Ising model on the stacked triangular lattice, with J₁, J₂ and J₃′

The infinite stacked triangular lattice consists of the integer points (x, y, z), with metric R² = x² + xy + y² + 2z². Each site has a spin σ = ±1, and H = Σ J σᵢσⱼ, counting each pair once, with couplings labelled by symmetry class.

class | R² | example | pairs per site
1 | 1 | (0,0,0) to (1,0,0) | 3
2 | 2 | (0,0,0) to (0,0,1) | 1
3′ | 3 | (0,0,0) to (1,1,0), Δz = 0 | 3

Bound the ground-state energy per site, E₀, for (J₁, J₂, J₃′) = (−12, 11, 13), (−3, −1, 2), (3, 2, 1) and (2, −1, 1).

With spatial averages C = ⟨σᵢσⱼ⟩, the energy per site is E = 3J₁C₁ + J₂C₂ + 3J₃′C₃′. An inequality that holds in every state of a small cluster can be averaged over all the cluster's symmetry images. That makes it a linear constraint on these moments in any configuration, periodic or not. Below, a, b, c, … are the values on a cluster's sites, in order, and brackets give the classes of their pairs. Each step adds a constraint that the last optimum violates, and minimizes E again. The steps were picked from a wider search, with the final certificate known.

For (−12, 11, 13), E = −36C₁ + 11C₂ + 39C₃′. Term by term, E ≥ −86 at the moments (C₁, C₂, C₃′) = (1, −1, −1).
On the triangle a (0,0,0), b (1,0,0), c (1,1,0) [ab, bc in class 1; ac in 3′], ⟨(a−b+c)²⟩ = 3 − 4C₁ + 2C₃′ ≥ 1, as the sum is odd, so L₁ = 1 − 2C₁ + C₃′ ≥ 0. It was −2 at the last optimum; now linear programming gives E ≥ −50 at (0, −1, −1).
On the equilateral triangle a (2,0,0), b (0,1,0), c (1,2,0) [all pairs in class 3′], (a+b+c)² ≥ 1 gives L₂ = 1 + 3C₃′ ≥ 0. It was −2; now E ≥ −36 at (1/3, −1, −1/3).
The certificate is E + 36 = 18L₁ + 7L₂ + 11(1 + C₂), in which no term is negative. From above, a search of periodic cells suggests σ = −1 only where y + 2z ≡ 0, 1 mod 4 (4-site cell). Per cell 4 of 12, 4 of 4 and 8 of 12 pairs are antiparallel, which matches the optimum, so E₀ = −36.
Relative to the ordering energy (a uniformly random configuration’s energy minus this one’s), 36, the gap went 139%, 39%, 0, and dropping one constraint reopens it to 67% (L₁) or 39% (L₂). For general couplings the multipliers are −3J₁/2 on L₁, (J₁ + 2J₃′)/2 on L₂ and J₂ on (1 + C₂). Varying J₂ alone, the proof holds for J₂ ≥ 0. Below 0 the structure is beaten by σ = −1 only where y ≡ 0, 1 mod 4 (4-site cell), with moments (1/3, 1, −1/3).

For (−3, −1, 2), E = −9C₁ − C₂ + 6C₃′. With L₁ and L₂, E ≥ −6 at (1/3, 1, −1/3).
The certificate is E + 6 = (9/2)L₁ + (1/2)L₂ + (1 − C₂). Take σ = −1 only where y ≡ 0, 1 mod 4 (4-site cell). Per cell 4 of 12, 0 of 4 and 8 of 12 pairs are antiparallel, which matches the optimum, so E₀ = −6.
Relative to the ordering energy, 6, dropping one constraint reopens the gap to 100% (L₁) or 17% (L₂). The simpler choice of σ = +1 everywhere has moments (1, 1, 1), so the certificate's nonzero term is L₂ = 4, and it lies (1/2)·4 = 2 above the lower bound.

For (3, 2, 1), E = 9C₁ + 2C₂ + 3C₃′. With L₁ and L₂, E ≥ −12 at (−1, −1, −1/3).
On (0,0,0), (1,0,0), (0,1,0) [all pairs in class 1], (a+b+c)² ≥ 1 gives L₃ = 1 + 3C₁ ≥ 0. It was −2; now E ≥ −6 at (−1/3, −1, −1/3).
The certificate is E + 6 = L₂ + 3L₃ + 2(1 + C₂). Take σ = −1 only where y + z ≡ 0 mod 2 (2-site cell). Per cell 4 of 6, 2 of 2 and 4 of 6 pairs are antiparallel, which matches the optimum, so E₀ = −6.
Relative to the ordering energy, 6, the gap went 100%, 0, and dropping one constraint reopens it to 33% (L₂) or 100% (L₃). For general couplings the multipliers are J₃′ on L₂, J₁ on L₃ and J₂ on (1 + C₂). Varying J₃′ alone, the proof holds for J₃′ ≥ 0. Below 0 the structure is beaten by σ = −1 only where 2x − 2y + 3z ≡ 0, 1, 2 mod 6 (6-site cell), with moments (−1/3, −1, 1).

For (2, −1, 1), E = 6C₁ − C₂ + 3C₃′. With L₁ to L₃, E ≥ −4 at (−1/3, 1, −1/3).
The certificate is E + 4 = L₂ + 2L₃ + (1 − C₂). Take σ = −1 only where y ≡ 0 mod 2 (2-site cell). Per cell 4 of 6, 0 of 2 and 4 of 6 pairs are antiparallel, which matches the optimum, so E₀ = −4.
Relative to the ordering energy, 4, dropping one constraint reopens the gap to 50% (L₂) or 100% (L₃). For general couplings the multipliers are J₃′ on L₂, J₁ on L₃ and −J₂ on (1 − C₂). Varying J₂ alone, the proof holds for J₂ ≤ 0. Above 0 the structure is beaten by σ = −1 only where y + z ≡ 0 mod 2 (2-site cell), with moments (−1/3, −1, −1/3).

The searches whose results were kept took 0.7 s.